Masses 1, 2 and 4 with charges 1, 2 and 1 in a 3D trap, at coupling 0.2

In the 3D continuum (ħ = 1), with no exchange symmetry imposed,
H = p₁²/2 + p₂²/4 + p₃²/8 + r₁²/2 + r₂² + r₃²/2 + 0.4/r₁₂ + 0.2/r₁₃ + 0.4/r₂₃.
Bound the lowest energy E.

Final and intermediate bounds are rounded outwards (lower ones down, upper ones up), with their coefficients rounded in the safe direction. Gaps come from the printed bounds.

1. No repulsion. Dropping the positive repulsion leaves independent oscillators, so E ≥ (3/2)(1 + 1 + 1/2) = 3.75.

2. Tangents. By convexity in r², g/r ≥ 3g/(2d) − gr²/(2d³):
d = 1.6: 0.4/r₁₂ ≥ 0.375 − 0.098r₁₂²/2
d = 1.6: 0.2/r₁₃ ≥ 0.1875 − 0.049r₁₃²/2
d = 1.3: 0.4/r₂₃ ≥ 0.4615 − 0.183r₂₃²/2
The potential is then at least 1.024 + Σ Kᵢⱼrᵢ·rⱼ/2, with K = [0.853, 0.098, 0.049; 0.098, 1.719, 0.183; 0.049, 0.183, 0.768].

3. A sum of squares. For symmetric B and the mass matrix M, Σ ‖(∇ⱼ + (Br)ⱼ)ψ‖²/(2mⱼ) ≥ 0 says that the kinetic energy plus r·BM⁻¹Br/2 is at least (3/2)Σ Bᵢᵢ/mᵢ. B = [0.91, 0.05, 0.03; 0.05, 1.84, 0.13; 0.03, 0.13, 1.72] leaves
K − BM⁻¹B = [0.023425, 0.005525, 0.00555; 0.005525, 0.019475, 0.006; 0.00555, 0.006, 0.01905],
which is diagonally dominant, hence nonnegative. Dropping it, E ≥ 1.024 + (3/2)(0.91 + 1.84/2 + 1.72/4) = 4.414.

4. A Gaussian trial state. In exp(−r·Cr/20), ⟨pᵢ²⟩ = 0.15Cᵢᵢ, and each Cartesian component has the covariance 5C⁻¹. A component of rᵢⱼ has the variance σ² = 5(C⁻¹ᵢᵢ + C⁻¹ⱼⱼ − 2C⁻¹ᵢⱼ), and ⟨1/rᵢⱼ⟩ = √(2/π)/σ. Take C = [9, 1, 0; 1, 18, 2; 0, 2, 17], whose leading minors are 9, 161, 2701, with C⁻¹ = [302, −17, 2; −17, 153, −18; 2, −18, 161]/2701.
Kinetic energy: 0.075(9 + 18/2 + 17/4) ≤ 1.6688
Trap: (15/2)(302 + 2·153 + 161)/2701 ≤ 2.1354
Repulsion: √(1080.4/π)·(0.4/√489 + 0.2/√459 + 0.4/√350) ≤ 0.9051
So E ≤ 1.6688 + 2.1354 + 0.9051 ≤ 4.710.

Result: 4.414 ≤ E ≤ 4.710. The gap is 30.8% of the trial energy's rise above step 1, 0.96.

Second case. With no exchange symmetry imposed,
H = p₁²/2 + p₂²/4 + p₃²/8 + r₁²/2 + r₂² + r₃²/2 + 1/r₁₂ + 0.5/r₁₃ + 1/r₂₃.

1. No repulsion. As in the last case.

2. Tangents. By convexity in r², g/r ≥ 3g/(2d) − gr²/(2d³):
d = 1.7: 1/r₁₂ ≥ 0.8823 − 0.204r₁₂²/2
d = 1.7: 0.5/r₁₃ ≥ 0.4411 − 0.102r₁₃²/2
d = 1.5: 1/r₂₃ ≥ 1 − 0.297r₂₃²/2
The potential is then at least 2.3234 + Σ Kᵢⱼrᵢ·rⱼ/2, with K = [0.694, 0.204, 0.102; 0.204, 1.499, 0.297; 0.102, 0.297, 0.601].

3. A sum of squares. B = [0.82, 0.12, 0.07; 0.12, 1.71, 0.23; 0.07, 0.23, 1.49] leaves
K − BM⁻¹B = [0.013175, −0.001025, 0.004725; −0.001025, 0.009325, 0.006275; 0.004725, 0.006275, 0.014625],
which is diagonally dominant, hence nonnegative. Dropping it, E ≥ 2.3234 + (3/2)(0.82 + 1.71/2 + 1.49/4) ≥ 5.394.

4. A Gaussian trial state. Take C = [8, 1, 1; 1, 16, 3; 1, 3, 14], whose leading minors are 8, 127, 1696, with C⁻¹ = [215, −11, −13; −11, 111, −23; −13, −23, 127]/1696.
Kinetic energy: 0.075(8 + 16/2 + 14/4) = 1.4625
Trap: (15/2)(215 + 2·111 + 127)/1696 ≤ 2.4942
Repulsion: √(678.4/π)·(1/√348 + 0.5/√368 + 1/√284) ≤ 2.0428
So E ≤ 1.4625 + 2.4942 + 2.0428 ≤ 6.000.

Result: 5.394 ≤ E ≤ 6.000. The gap is 26.9% of the trial energy's rise above step 1, 2.25.

Third case. With no exchange symmetry imposed,
H = p₁²/2 + p₂²/4 + p₃²/8 + r₁²/2 + r₂² + r₃²/2 + 2/r₁₂ + 1/r₁₃ + 2/r₂₃.

1. No repulsion. As in the last case.

2. Tangents. By convexity in r², g/r ≥ 3g/(2d) − gr²/(2d³):
d = 1.9: 2/r₁₂ ≥ 1.5789 − 0.292r₁₂²/2
d = 2: 1/r₁₃ ≥ 0.75 − 0.125r₁₃²/2
d = 1.7: 2/r₂₃ ≥ 1.7647 − 0.408r₂₃²/2
The potential is then at least 4.0936 + Σ Kᵢⱼrᵢ·rⱼ/2, with K = [0.583, 0.292, 0.125; 0.292, 1.3, 0.408; 0.125, 0.408, 0.467].

3. A sum of squares. B = [0.74, 0.19, 0.09; 0.19, 1.56, 0.36; 0.09, 0.36, 1.24] leaves
K − BM⁻¹B = [0.015325, −0.0049, −0.0037; −0.0049, 0.0147, −0.0015; −0.0037, −0.0015, 0.0097],
which is diagonally dominant, hence nonnegative. Dropping it, E ≥ 4.0936 + (3/2)(0.74 + 1.56/2 + 1.24/4) ≥ 6.838.

4. A Gaussian trial state. Take C = [7, 2, 1; 2, 15, 4; 1, 4, 11], whose leading minors are 7, 101, 1000, with C⁻¹ = [149, −18, −7; −18, 76, −26; −7, −26, 101]/1000.
Kinetic energy: 0.075(7 + 15/2 + 11/4) ≤ 1.2938
Trap: (15/2)(149 + 2·76 + 101)/1000 = 3.015
Repulsion: √(400/π)·(2/√261 + 1/√264 + 2/√229) ≤ 3.5827
So E ≤ 1.2938 + 3.015 + 3.5827 ≤ 7.892.

Result: 6.838 ≤ E ≤ 7.892. The gap is 25.4% of the trial energy's rise above step 1, 4.142.